A one-dimensional cluster A₂B₂ with contact forces

The real line holds two bosons A of mass 1 and two bosons B of mass 1. H = Σpᵢ²/2mᵢ + Σgᵢⱼδ(xᵢ − xⱼ) over six pairs (ħ = 1), where g(AA) = −2, g(AB) = −3 and g(BB) = 2. Is A₂B₂ stable, and where is the bottom E of its spectrum?

Decimal bounds, including those on the margin of stability, are rounded outwards (lower ones down, upper ones up). Percentages come from the printed bounds.

A pair of reduced mass μ has the cusp exp(−κ|x|), with κ = −μg: κ(AA) = 2 × 1/2 = 1, κ(AB) = 3 × 1/2 = 3/2 and κ(BB) = −2 × 1/2 = −1. So A₂ is bound at −½ × 1 × 2 = −1 and AB is bound at −½ × 3/2 × 3 = −9/4.

Hall–Post: the internal kinetic energy is the sum of the pairs' relative ones with weights (mᵢ + mⱼ)/4, and each weight divides that pair's energy. Dropping the BB repulsion leaves E ≥ −1/(1/2) − 4 × (9/4)/(1/2) = −20.

Barta: E is at least the least Hψ/ψ of any positive ψ. The product ψ of the six cusps cancels every δ, and decays in each gap at the rate a = Σκ of the pairs spanning it. With vᵢ = −∂ᵢ ln ψ/mᵢ, the four orderings up to reflection have
ordering | a | v | Hψ/ψ = −Σ½mv² | probability
AABB | 4, 6, 2 | −4, −2, 4, 2 | −8 − 2 − 8 − 2 = −20 | 2/11
ABAB | 4, 3, 2 | −4, 1, 1, 2 | −8 − 1/2 − 1/2 − 2 = −11 | 4/11
ABBA | 4, 3, 4 | −4, 1, −1, 4 | −8 − 1/2 − 1/2 − 8 = −17 | 1/11
BAAB | 2, 3, 2 | −2, −1, 1, 2 | −2 − 1/2 − 1/2 − 2 = −5 | 4/11
The least value, in AABB, proves E ≥ −20. The probabilities go as 1/Πa, halved for ABBA and BAAB with no separate mirror image, and averaging gives E ≤ −11.

The v need not be a gradient. Squaring ∂ᵢ + mᵢvᵢ proves E ≥ −max Σ½mv² whenever the separation speeds of two neighbours, before and after their exchange, add up to at least −2g: 4 for AA, 6 for AB and −4 for BB. The optimum rounds to this, with v reversed and negated in mirror images.
ordering | v | Σ½mv²
AABB | −3.28, −1.28, 3.27, 1.27 | 12.3513
ABAB | −3.86, −0.23, 1.22, 2.85 | 12.2817
ABBA | −3.37, 1, −1, 3.37 | 12.3569
BAAB | −3.37, −1, 1, 3.37 | 12.3569
In ABAB, for instance, AB has 3.63 + 2.37 = 6 with BAAB, BA has 1.45 + 4.55 = 6 with AABB and AB has 1.63 + 4.37 = 6 with ABBA. Hence E ≥ −12.3569.

For an upper bound, let the rate in a gap depend freely on the two groups that it separates: a = 3.8 for A–AB₂, 2.6 for B–A₂B, 5.5 for A₂–B₂ and 3.6 for AB–AB.
ordering | probability, rounded to sum to 1 | v | Σ½mv² | contacts Σga
AABB | 0.2400 | −3.8, −1.7, 2.9, 2.6 | 16.25 | −7.6 − 16.5 + 5.2 = −18.9
ABAB | 0.3667 | −3.8, 0.2, 1, 2.6 | 11.12 | −11.4 − 10.8 − 7.8 = −30
ABBA | 0.1254 | −3.8, 0.2, −0.2, 3.8 | 14.48 | −11.4 + 7.2 − 11.4 = −15.6
BAAB | 0.2679 | −2.6, −1, 1, 2.6 | 7.760 | −7.8 − 7.2 − 7.8 = −22.8
The unrounded entries give E ≤ −11.7284, and sums of 3, 8 and 24 such functions, with identical particles told apart and then symmetrized, give −11.8388, −11.9199 and −11.9367 (1.4 s).

Against E ≤ −11.9367, relative gaps are 68% for Hall–Post, 68% for Barta and 3.3% for the unrounded v, whose bound is −12.3292 (10 ms). Dropping the BB repulsion lowers that to −14.457. Uncertified, the optimum's multipliers (and the trial state) give probability 0.345 (0.374) to ABAB, 0.310 (0.265) to AABB and 0.198 (0.236) to BAAB, the trial state's three likeliest orderings, while ⟨δ⟩ is 1.88 (1.86) for AA, 1.87 (1.84) for AB and 0.74 (0.98) for BB.

The same bound on the fragments gives thresholds of at least −7.2074 for B + A₂B, −9/2 for AB + AB, at least −4.0001 for A + AB₂ and −1 for A₂ + B₂. So A₂B₂ is stable, by at least 4.7293, or about 40% of |E|.